Spectral gap of a quantum graph with seven vertices and 13 wires

The wires are AB, AG, BD, BG, CE, DF of length 1; AC, AD, BC, BE, CF, EG, FG of length 2. The Hamiltonian is −d²/dx², with ψ continuous and outgoing slopes that add up to zero at each vertex, so λ₁ = 0. Bound the gap λ₂. Does an extra wire raise it or lower it?

Bounds are rounded outwards (lower ones down, upper ones up). Percentages and ratios come from the printed bounds.

No single cut disconnects the graph, so rearrangement compares it with a ring of the same length 20: λ₂ ≥ π²/100 ≥ 0.0986.

From above, take ψ linear on each wire, with A = −2, B = 0, C = 6, D = −8, E = 10, F = −9, G = −1.

wire | ℓ | ∫ψ′² | ∫ψ | ∫ψ²
AB | 1 | 4 | −1 | 4/3
AC | 2 | 32 | 4 | 56/3
AD | 2 | 18 | −10 | 56
AG | 1 | 1 | −3/2 | 7/3
BC | 2 | 18 | 6 | 24
BD | 1 | 64 | −4 | 64/3
BE | 2 | 50 | 10 | 200/3
BG | 1 | 1 | −1/2 | 1/3
CE | 1 | 16 | 8 | 196/3
CF | 2 | 225/2 | −3 | 42
DF | 1 | 1 | −17/2 | 217/3
EG | 2 | 121/2 | 9 | 182/3
FG | 2 | 32 | −10 | 182/3
all | 20 | 410 | −3/2 | 1475/3

With its mean removed, λ₂ ≤ 410/(1475/3 − (−3/2)²/20) = 98400/117973 ≤ 0.8341.

On all such functions, ∫ψ′² − 0.81∫ψ² has the diagonal (1.38, 2.11, 0.61, 1.42, 0.65, 0.65, 1.38) and the off-diagonals −1.135 for ℓ = 1 and −0.77 for ℓ = 2. Of its pivots 1.38, 1.18, −1.49, 2.65, 0.914, 0.138, 1.65, one is negative, so these functions' gap exceeds 0.81. The rest of a general ψ vanishes at the vertices, adds its energy without a cross term, and costs at least π²/4. By Cauchy–Schwarz, 1/λ₂ ≤ 1/0.81 + 4/π², so λ₂ ≥ 0.6098. Dividing the wires into equal elements, the same two arguments give:

length | nodes | lower | upper | width/upper | time
1 | 14 | 0.695 | 0.748 | 7.1% | 1 ms
1/2 | 34 | 0.703 | 0.716 | 1.8% | 2 ms
1/4 | 74 | 0.7048 | 0.7080 | 0.45% | 5 ms
1/8 | 154 | 0.70525 | 0.70605 | 0.11% | 20 ms

On a wire of length ℓ, a solution of energy k² is fixed by its end values, which allows an exact count. The number of levels below k² is Σ⌊kℓ/π⌋ plus the number of negative Gaussian pivots of the vertex matrix with diagonal Σ cot kℓ and off-diagonals −1/sin kℓ.

Here every kℓ is below π, so only the pivots count.

k | pivots, A to G | count
0.83987 | 1.57, 1.33, −2.70, 2.57, 0.930, 0.0082, 0.028 | 1
0.83988 | 1.57, 1.33, −2.70, 2.57, 0.930, 0.0080, −0.010 | 2

The count alone gives 0.705381 ≤ λ₂ ≤ 0.705399, and its lower bound is 7.2 times the first one.

An extra wire adds both a connection and some length. The same count is repeated for four of the 21 pairs of vertices, starting where the trial ψ differs most.

added | ℓ | trial ψ at its vertices | new λ₂ ≥ | new λ₂ ≤ | change of midpoint
EF | 1 | 10, −9 | 0.82092 | 0.82093 | +16%
EF | 3 | 10, −9 | 0.62172 | 0.62173 | −12%
EF | 8 | 10, −9 | 0.17126 | 0.17127 | −76%
BE | 1 | 0, 10 | 0.73097 | 0.73098 | +3.6%
BE | 3 | 0, 10 | 0.57750 | 0.57751 | −18%
BE | 8 | 0, 10 | 0.17455 | 0.17456 | −75%
CG | 1 | 6, −1 | 0.71365 | 0.71367 | +1.2%
CG | 3 | 6, −1 | 0.66445 | 0.66446 | −5.8%
CG | 8 | 6, −1 | 0.18205 | 0.18206 | −74%
AG | 1 | −2, −1 | 0.70430 | 0.70431 | −0.15%
AG | 3 | −2, −1 | 0.62007 | 0.62008 | −12%
AG | 8 | −2, −1 | 0.17394 | 0.17395 | −75%

Among these, the largest rise is 16%, for EF of length 1, and the largest fall is 76%, for EF of length 8.